An exciton in one subband of a thick well

The attraction v is the mean of 1/√(r² + z²) over a Gaussian separation z with standard deviation w = 0.5. In excitonic units the relative motion in the continuum plane has H = −½∇² + V, with V = −v. Enclose E, the lowest level with angular momentum m = 0.

Bounds are rounded outwards (lower ones down, upper ones up), and coefficients so as to lower each tangent and raise the parabola. Gaps and percentages come from the printed numbers.

Near 0, v ≈ 1.596 ln(1.060/r), and far out v ≈ 1/r − 0.125/r³. Since V ≥ −1/r, the Coulomb level with no nodes, n = 1/2, gives E ≥ −1²/(2·0.5²) = −2. V is convex in 1/r, so it lies above its tangent at r = 0.47, −0.493 − 0.5439/r. Hence E ≥ −0.493 − 0.5439²/(2·0.5²) ≥ −1.085. V is concave in r², so it lies below the parabola −1.124 + 0.2404r² that touches at r = 1.2. Its frequency is ω = √0.4808, so E ≤ −1.124 + ω ≤ −0.43.

The positive function ψ = (r + 0.29)^(0.348) exp(−1.29r) has
  Hψ/ψ = V − 0.83205 + 0.045/r + 1.04892/(r + 0.29) + 0.113448/(r + 0.29)².
Interval arithmetic shows that this exceeds −0.835 everywhere, so by Barta's theorem E does too.
Some values, each from the unrounded v:
r | r·v | V | tangent | parabola | Hψ/ψ
0.03 | 0.171 | −5.69 | −18.6 | −1.12 | −0.640
0.1 | 0.380 | −3.80 | −5.93 | −1.12 | −0.752
0.2 | 0.554 | −2.77 | −3.21 | −1.11 | −0.765
0.5 | 0.790 | −1.58 | −1.58 | −1.06 | −0.812
0.7 | 0.858 | −1.23 | −1.27 | −1.01 | −0.818
1 | 0.913 | −0.913 | −1.04 | −0.884 | −0.819
2 | 0.972 | −0.486 | −0.765 | −0.162 | −0.816
5 | 0.995 | −0.199 | −0.602 | 4.89 | −0.820

Temple's E ≥ ⟨H⟩ − variance/(ρ − ⟨H⟩) needs a floor ρ under all but one level of m = 0. The tangent at r = 2.3, with n = 3/2, gives −0.0172 − 0.9392²/(2·1.5²) ≥ −0.2133. That is used as ρ. The trial φ = (1 + 1.8r)exp(−1.8r) has Hφ = (3.24 − 2.916r)exp(−1.8r) + Vφ, so ⟨H⟩ ≈ 0.5400 − 1.3385 = −0.7985, the first term being kinetic, with variance 0.0401. Subtracting 0.0401/0.585 gives E ≥ −0.868.

Lehmann's and Ritz's bounds from (1 + αr)exp(−αr), with a geometric sequence of α chosen afresh in each row. The moments (uncertified) are Ritz's, and the variance is that of the mixture with the highest Temple bound. Gaps are relative to the binding at the best upper bound.
functions | first α | ratio | ⟨r⟩ | ⟨v⟩ | variance | lower | upper | gap/binding | seconds, given the α
1 | 1.8 | – | 0.864 | 1.34 | 0.040 | −0.868 | −0.798 | 0.087 | 0.04
2 | 1.7 | 3 | 0.903 | 1.31 | 0.0080 | −0.818 | −0.804 | 0.017 | 0.03
3 | 0.54 | 3 | 0.968 | 1.26 | 0.0041 | −0.8144 | −0.8084 | 0.0074 | 0.04
5 | 0.7 | 2 | 0.977 | 1.25 | 7.7e-4 | −0.8100 | −0.8086 | 0.0017 | 0.04
8 | 0.4 | 2 | 0.975 | 1.26 | 8.0e-5 | −0.80880 | −0.80869 | 1.4e-4 | 0.07
12 | 1 | 1.5 | 0.975 | 1.26 | 9.1e-6 | −0.808733 | −0.808718 | 1.9e-5 | 0.1
17 | 0.9 | 1.5 | 0.975 | 1.26 | 5.4e-7 | −0.80871901 | −0.80871849 | 6.4e-7 | 0.2

So −0.80871901 ≤ E ≤ −0.80871849. Half of the variance comes from r < 0.082 with one function, and from r < 4.5 with 17. Relative to the binding energy, the earlier lower bounds fall short of the best upper one by 147% (Coulomb), 34% (tangent) and 3.2% (Barta).

Varying w:
w | tangent | parabola | lower | upper
0.175 | −1.597 | −0.484 | −1.20471 | −1.20468
0.35 | −1.267 | −0.457 | −0.94103 | −0.94099
0.5 | −1.085 | −0.43 | −0.80872 | −0.80871
0.7 | −0.921 | −0.398 | −0.69091 | −0.69084
1.4 | −0.624 | −0.315 | −0.47905 | −0.47904